Glauber dynamics of the Ising antiferromagnet in a field on the two-leg ladder

Every site of the two-leg ladder (each site has 2 leg bonds and 1 rung bond) has a spin + or −. A configuration's weight has a factor 1/2 per leg bond with equal spins, 3/4 per rung bond with equal spins and 3 per +. At rate 1 each site is redrawn given the rest. Bound the generator's least nonzero decay rate Δ, for all large periodic systems whose length is a multiple of 6 cells.

All bounds and ranges are rounded outwards (lower limits down, upper ones up). The percentage width comes from the printed bounds.

Dobrushin's bound. A one-site difference between two coupled copies heals at rate 1. It spreads to a neighbour no faster than its influence, the total variation by which it changes that neighbour's law. So Δ ≥ 1 − Σ influence. Throughout, outside neighbours are treated as independent, even if shared or adjacent, which only adds cases. A site's law, as one neighbour (the partner) changes, with one row for each value of its odds:
other neighbours | odds +:− without the partner | P(+) if the partner is +, − | influence
leg bond:
leg +, rung + | 9:8 | 9/25, 9/13 | 108/325
leg +, rung − | 2:1 | 1/2, 4/5 | 3/10
leg −, rung + | 9:2 | 9/13, 9/10 | 27/130
leg −, rung − | 8:1 | 4/5, 16/17 | 12/85
rung bond:
leg ++ | 3:4 | 9/25, 1/2 | 7/50
leg +− | 3:1 | 9/13, 4/5 | 7/65
leg −− | 12:1 | 9/10, 16/17 | 7/170
Here 1 − (2·108/325 + 1·0.14) gives Δ ≥ 127/650.

Pairs. Minus the generator is a sum H of projectors hₓ = 1 − (conditional average over site x), which commute unless adjacent, so H² ≥ H + Σ{h,h′} over bonds. Also {h,h′} ≥ −c(h + h′), with c the two sites' maximal correlation given the rest. The largest distinct values:
bond | their odds without each other | joint weights | c²
leg | 9:8, 9:8 | [[81,144], [144,64]] | 15552²/(225·208·225·208) = 11664/105625
rung | 3:4, 3:4 | [[9,16], [16,16]] | 112²/(25·32·25·32) = 49/2500
So the largest c on each bond equals the largest influence, and this gains nothing on Dobrushin.

The coefficient of h may depend on the other sites, which h leaves alone. An exact check shows {h,h′} + ah + a′h′ ≥ 0 with these a, listed by the site's odds without its partner, for partner +, −:
leg bond: 9:8 → 0.29, 0.39; 2:1 → 0.26, 0.41; 9:2 → 0.2, 0.32; 8:1 → 0.13, 0.31
rung bond: 3:4 → 0.11, 0.17; 12:1 → 0.04, 0.07; 3:1 → 0.1, 0.15
Over its bonds, a site's a add up to 2·0.29 + 0.11 = 0.69 amid leg ++, rung +; 0.39 + 0.2 + 0.1 = 0.69 amid leg +−, rung +; 2·0.26 + 0.17 = 0.69 amid leg ++, rung −; 0.41 + 0.13 + 0.15 = 0.69 amid leg +−, rung −; 2·0.32 + 0.04 = 0.68 amid leg −−, rung +; 2·0.31 + 0.07 = 0.69 amid leg −−, rung −. The largest possible sum is 0.69, so Δ ≥ 0.31.

Clusters. A semidefinite program shares the products in H² among the bonds and the connected sets of k sites, so that each set's Σb{h,h′} + Σah is ≥ 0 for every boundary. Then Δ ≥ 1 − Σa, summed over the sets that contain a site.
k | shapes | boundary cases | Δ ≥ (each a constant) | Δ ≥ (each a depends on the neighbours) | unknowns in the latter | seconds
2 | 2 | 16 | 0.195 | 0.322 | 14 | 0.02
3 | 2 | 60 | 0.269 | 0.339 | 55 | 0.09
4 | 5 | 173 | 0.319 | 0.347 | 125 | 1
5 | 6 | 482 | 0.329 | 0.350 | 264 | 23
Without the positive products of non-neighbours, k = 5 gives 0.336.

Upper bound. Δ ≤ ⟨H²⟩/⟨H⟩ for any test function. Take Σεₓuₓ, with u = 1, −1 on +, − and ε alternating in sign. With dₓ = hₓuₓ, the ratio is 1 + 2Σ_bonds Re(ε*ε′)⟨dd′⟩/Σ_sites |ε|²⟨d²⟩. Each average lies between its extremes over all boundary conditions of a surrounding patch:
patch | ⟨d²⟩ | ⟨dd′⟩ leg | ⟨dd′⟩ rung | Δ ≤
6 sites (0.01 s) | 0.66 to 0.878 | 0.172 to 0.255 | 0.069 to 0.108 | 0.530
10 sites (0.02 s) | 0.722 to 0.799 | 0.184 to 0.214 | 0.077 to 0.0865 | 0.444
14 sites (0.05 s) | 0.754 to 0.78 | 0.197 to 0.209 | 0.0821 to 0.0846 | 0.390
20 sites (0.6 s) | 0.764 to 0.77 | 0.2 to 0.203 | 0.0828 to 0.0832 | 0.373
Per cell, the last is 1 + (−4·0.2 − 2·0.0828)/(2·0.77). So 0.350 ≤ Δ ≤ 0.373, a width of 6.2% of the upper bound.